Bottom of the lowest band, from local energies, in a tetragonal lattice with space group P4̄n2

A particle in the infinite continuum has H = −∇² + V, where

V = −0.3 C₁ + 0.4 C₂ − 0.5 C₃
C₁ = cos x cos z + cos y cos z
C₂ = cos x sin z − cos y sin z
C₃ = sin x sin y sin z

The coordinates are the phases bᵢ·r of the cell's reciprocal basis, so ∇² = ∂x² + ∂y² + 0.75∂z², with energies in units of ħ²b₁²/2m. Reciprocal vectors G = (h, j, l) have integer entries, and |G|² = h² + j² + 0.75l². Bound the least energy E₀, which is measured from V's mean.

Bounds and percentage ranges are rounded outwards (lower limits down, upper ones up). Percentages come from the printed numbers.

Term by term V ≥ −(0.3×2 + 0.4×2 + 0.5×1) = −1.9, and subdividing the cell proves V ≥ v = −0.821. To improve on E₀ ≥ −0.821, write H = (∇ + ∇S)†·(∇ + ∇S) + ε, with S real and periodic. Here ε = V + ∇²S − |∇S|² is the local energy of exp(−S). The first term is nonnegative and annihilates exp(−S), so min ε ≤ E₀ ≤ max ε (Barta).

Build S from C₁, C₂ and C₃. Each symmetrized wave C below has −∇²C = tC, so its coefficient in ∇Cᵢ·∇Cⱼ is that in CᵢCⱼ times (tᵢ + tⱼ − t)/2.

wave | t | size at most
C₁ | 1.75 | 2
C₂ | 1.75 | 2
C₃ | 2.75 | 1
C₄ = cos x cos y | 2 | 1
C₅ = cos 2z | 3 | 1
C₆ = cos 2x + cos 2y | 4 | 2
C₇ = sin 2x sin y − sin x sin 2y | 5 | 2
C₈ = cos x cos y cos 2z | 5 | 1
C₉ = cos 2x cos 2z + cos 2y cos 2z | 7 | 2
C₁₀ = cos 2x sin 2z − cos 2y sin 2z | 7 | 2
C₁₁ = cos 2x cos 2y | 8 | 1
C₁₂ = sin 2x sin y cos 2z − sin x sin 2y cos 2z | 8 | 2
C₁₃ = sin 2x sin y sin 2z + sin x sin 2y sin 2z | 8 | 2
C₁₄ = cos 2x cos 2y cos 2z | 11 | 1

C₁² = 1/2 + C₄ + (1/2) C₅ + (1/4) C₆ + C₈ + (1/4) C₉, so |∇C₁|² = 7/8 + (3/4) C₄ + (1/8) C₅ − (1/16) C₆ − (3/4) C₈ − (7/16) C₉
C₁C₂ = (1/4) C₁₀, so ∇C₁·∇C₂ = −(7/16) C₁₀
C₁C₃ = (1/4) C₁₃, so ∇C₁·∇C₃ = −(7/16) C₁₃
C₂² = 1/2 − C₄ − (1/2) C₅ + (1/4) C₆ + C₈ − (1/4) C₉, so |∇C₂|² = 7/8 − (3/4) C₄ − (1/8) C₅ − (1/16) C₆ − (3/4) C₈ + (7/16) C₉
C₂C₃ = (1/4) C₇ − (1/4) C₁₂, so ∇C₂·∇C₃ = −(1/16) C₇ + (7/16) C₁₂
C₃² = 1/8 − (1/8) C₅ − (1/8) C₆ + (1/8) C₉ + (1/8) C₁₁ − (1/8) C₁₄, so |∇C₃|² = 11/32 − (5/32) C₅ − (3/32) C₆ − (3/32) C₉ − (5/32) C₁₁ + (11/32) C₁₄

For S = s₁C₁ + s₂C₂ + s₃C₃, ε has mean −0.875 s₁² − 0.875 s₂² − 0.34375 s₃², and its terms include C₁ times −0.3 − 1.75 s₁, C₂ times 0.4 − 1.75 s₂ and C₃ times −0.5 − 2.75 s₃.

The coefficients −6/35, 8/35 and −2/11 would make ∇²S cancel V. Tuned for a term-by-term estimate, S = −0.17 C₁ + 0.23 C₂ − 0.18 C₃ gives
ε = −0.0827125 − 0.0025 C₁ − 0.0025 C₂ − 0.005 C₃ + 0.018 C₄ + 0.0080625 C₅ + 0.00815 C₆ − 0.005175 C₇ + 0.06135 C₈ − 0.0074625 C₉ − 0.0342125 C₁₀ + 0.0050625 C₁₁ + 0.036225 C₁₂ + 0.026775 C₁₃ − 0.0111375 C₁₄.
The waves add up to at most 0.35462 in size, so E₀ ≥ −0.4374.

Tuned for the true minimum, S = −0.14 C₁ + 0.2 C₂ − 0.16 C₃ gives
ε = −0.06095 − 0.055 C₁ + 0.05 C₂ − 0.06 C₃ + 0.0153 C₄ + 0.00655 C₅ + 0.006125 C₆ − 0.004 C₇ + 0.0447 C₈ − 0.006525 C₉ − 0.0245 C₁₀ + 0.004 C₁₁ + 0.028 C₁₂ + 0.0196 C₁₃ − 0.0088 C₁₄.
At (π/2, π/2, π/2), ε ≈ −0.1400, and subdivision proves −0.1481 ≤ ε ≤ 0.111 everywhere.

Since min ε is concave in S, it can be maximized numerically, and then proved by subdivision. The listed waves join S in order of their terms' sizes in the last ε above. The shortfall is measured from the upper end of −0.08066 ≤ E₀ ≤ −0.08065, which Ritz's method and a Schur complement give in 575 fully symmetric functions (the ground state is positive, so it has that symmetry).

waves in S | rounded coefficients of C₁, C₂, C₃ | E₀ ≥ | relative shortfall | time
C₁, C₂ and C₃ | −0.14, 0.21, −0.17 | −0.1416 | 76% | 0.2 s
+ C₁₀, C₁₂ | −0.15, 0.20, −0.17 | −0.1397 | 73% | 0.1 s
+ C₄, C₈, C₁₃ | −0.16, 0.22, −0.18 | −0.1053 | 31% | 0.9 s
+ C₅, C₆, C₇, C₉, C₁₁, C₁₄ | −0.16, 0.22, −0.18 | −0.0878 | 8.9% | 0.5 s
+ 14 more from the previous row's ε | −0.17, 0.23, −0.18 | −0.0831 | 3.0% | 1.1 s

Second-order perturbation theory gives −0.3²×(1/2)/1.75 − 0.4²×(1/2)/1.75 − 0.5²×(1/8)/2.75 ≈ −0.08279, which is provably too low, by 2.6% to 2.7% of |E₀|.

Scale V by λ, and compare the first row's bound and relative shortfall with those of the Schur complement on the 5 functions of least t, which lowers λV among the rest to a floor proved afresh for each λ. Barta's bounds use the unrounded coefficients.

λ | E₀ at most | floor of λV | rounded coefficients in S | Barta | Schur
0.25 | −0.00516562 | −0.206 | −0.042, 0.057, −0.045 | −0.01010 (96%) | −0.00516585 (0.0045%)
1 | −0.08065 | −0.821 | −0.14, 0.21, −0.17 | −0.1416 (76%) | −0.08089 (0.30%)
4 | −1.02 | −3.29 | −0.30, 0.57, −0.47 | −1.36 (33%) | −1.27 (25%)
16 | −7.98 | −13.2 | −0.49, 1.3, −1.1 | −8.58 (7.5%) | −12.74 (60%)

Barta's bound is the higher only at λ = 16.